Local-energy lower bounds in the ¹S sector of (p̄, p̄, ⁴He)

Particles 1 and 2 are antiprotons of mass 1, and 3 is a ⁴He nucleus of mass 3.973, idealized as nonrelativistic point charges in continuous space. With ħ, e and the antiproton's mass set to 1,
H = p₁²/2 + p₂²/2 + p₃²/7.946 − 2/r₁ − 2/r₂ + 1/r₁₂,
where r₁ and r₂ are measured from particle 3 and p₃ = −p₁ − p₂.
The ¹S sector has L = 0, even parity and symmetry in the positions of 1 and 2. Its continuum starts at E∞ = −1.59782827…, the 1s energy of (p̄, ⁴He), whose reduced mass is about 0.7989. Bound the bottom E₁ of its spectrum from below without knowing any higher level, with gaps relative to the binding energy B = E∞ − E₁.

Bounds and the final range are rounded outwards (lower ends down, upper ends up). Gaps come from the printed numbers.

Barta's inequality. Take φ = exp(−S), which needn't be normalizable. Writing ψ = φf gives ⟨H⟩ = ∫ |φ|² Σᵢ|∇ᵢf|²/(2mᵢ) + ⟨Hφ/φ⟩, so E₁ is at least the infimum of the local energy Hφ/φ = V + Σᵢ(ΔᵢS − |∇ᵢS|²)/(2mᵢ). The poles of the potential V cancel if S's slope in each distance is exactly that pair's reduced mass times its attraction, here (3973/4973) × 2 and −0.5 × 1. That gives S₀ ≈ 1.59783r₁ + 1.59783r₂ − 0.5r₁₂ and, with θᵢ the angle at particle i,
Hφ/φ ≈ −3.446 + 0.799 cos θ₁ + 0.799 cos θ₂ − 0.643 cos θ₃.
This is least on a straight line, since a stationary triangle would need all three cosines' coefficients to share a strict sign. With particle 1, 2 or 3 in the middle it is −4.089, −4.089 or −1.205, so E₁ ≥ −4.09. Dropping the repulsion and p₃² gives −4, which is better. From above, 154 Hylleraas terms give E₁ ≤ −2.30901, which sets the scale B ≈ 0.7112.

Cubic corrections. Take S = S₀ + P/(ℓ² + r₁² + r₂²) with ℓ = 2, where the cubic P leaves those slopes unchanged wherever two particles meet. Hφ/φ is concave in P, so the best P solves a convex problem. Its terms were dropped one at a time, always the one least missed on a sample of triangles. The table admits them in the reverse order, and gives the best bound so far:
term added | E₁ ≥ | gap/B
r₁₂² | −4.09 | 2.5
(r₁ + r₂)(r₁r₂ − r₁₂²) | −3.51 | 1.7
(r₁³ + r₂³) | −3.001 | 0.97
r₁₂³ | −2.998 | 0.97
[r₁r₂(r₁ + r₂ − r₁₂) + r₁₂(r₁² + r₂²)/2] | −2.818 | 0.72
(r₁² + r₂²) | −2.775 | 0.66
With all the terms, ℓ = 0.4 gives −2.975, ℓ = 0.9 gives −2.843 and ℓ = 5 gives −2.98.

Certificates. Clearing denominators turns Hφ/φ − E into a polynomial of degree 11, and its Bernstein coefficients are checked to be nonnegative on boxes of size and shape that cover all triangles, however large. With P's coefficients rounded, which can cost a little,
P = 0.89r₁₂² − 0.26(r₁ + r₂)(r₁r₂ − r₁₂²) proves E₁ ≥ −3.52;
P = 0.93r₁₂² − 0.37(r₁³ + r₂³) − 0.12(r₁ + r₂)(r₁r₂ − r₁₂²) proves E₁ ≥ −3.015;
P = 0.34(r₁² + r₂²) + 0.8r₁₂² − 0.73(r₁³ + r₂³) − 0.3r₁₂³ − 0.47(r₁ + r₂)(r₁r₂ − r₁₂²) + 0.56[r₁r₂(r₁ + r₂ − r₁₂) + r₁₂(r₁² + r₂²)/2] proves E₁ ≥ −2.781. On a few triangles, the local energy of S₀ compares as follows with that for the last P, whose three parts use the unrounded slopes:
r₁, r₂, r₁₂ | Hφ/φ for S₀ | S's three slopes | V | terms linear in S | quadratic term | Hφ/φ
0.7, 1.4, 0.7 | −4.09 | 1.57, 1.22, −0.159 | −2.86 | 3.45 | −3.02 | −2.43
0.7, 1.4, 2.1 | −1.21 | 1.61, 1.28, 0.0696 | −3.81 | 3.75 | −2.35 | −2.41
0.7, 3.5, 2.8 | −4.09 | 1.64, 0.773, 0.138 | −3.07 | 3.29 | −2.27 | −2.05
1.4, 2.1, 2.8 | −2.04 | 1.42, 1.05, 0.153 | −2.02 | 1.59 | −2.18 | −2.61
1.4, 7, 7 | −2.65 | 1.70, 0.755, 0.0668 | −1.57 | 1.65 | −2.27 | −2.19
2.8, 3.5, 0.7 | −4.09 | 1.40, 1.11, −0.294 | 0.143 | 0.260 | −2.556 | −2.153

What holds the cubic bound down at ℓ = 2. The dual optimum (uncertified) is a distribution over the triangles where Hφ/φ is least, here with r₁ ≤ r₂. Each row merges nearby triangles and shows the heaviest:
weight | r₁, r₂, r₁₂
52% | 1.31, 1.31, 2.23
27% | 0.528, 0.528, ≈ 0 (flat)
16% | infinitely large, as ≈ 0 : 1.00 : 1.00 (flat)
5% | ≈ 0, 1.00, 1.00 (flat)
< 1% | all others

Higher degrees. Take S = S₀ + P/(ℓ² + r₁² + r₂²)ⁿ, with P of degree 2n + 1 and ℓ from a coarse scan:
n | coefficients | ℓ | E₁ ≥ | gap/B | seconds
1 | 6 | 2 | −2.775 | 0.66 | 0.6
2 | 23 | 1 | −2.39 | 0.11 | 3
3 | 55 | 1 | −2.3246 | 0.022 | 10
4 | 106 | 1 | −2.31224 | 0.0045 | 80
So −2.31224 ≤ E₁ ≤ −2.30901. The binding energy lies between 0.71118 and 0.71442.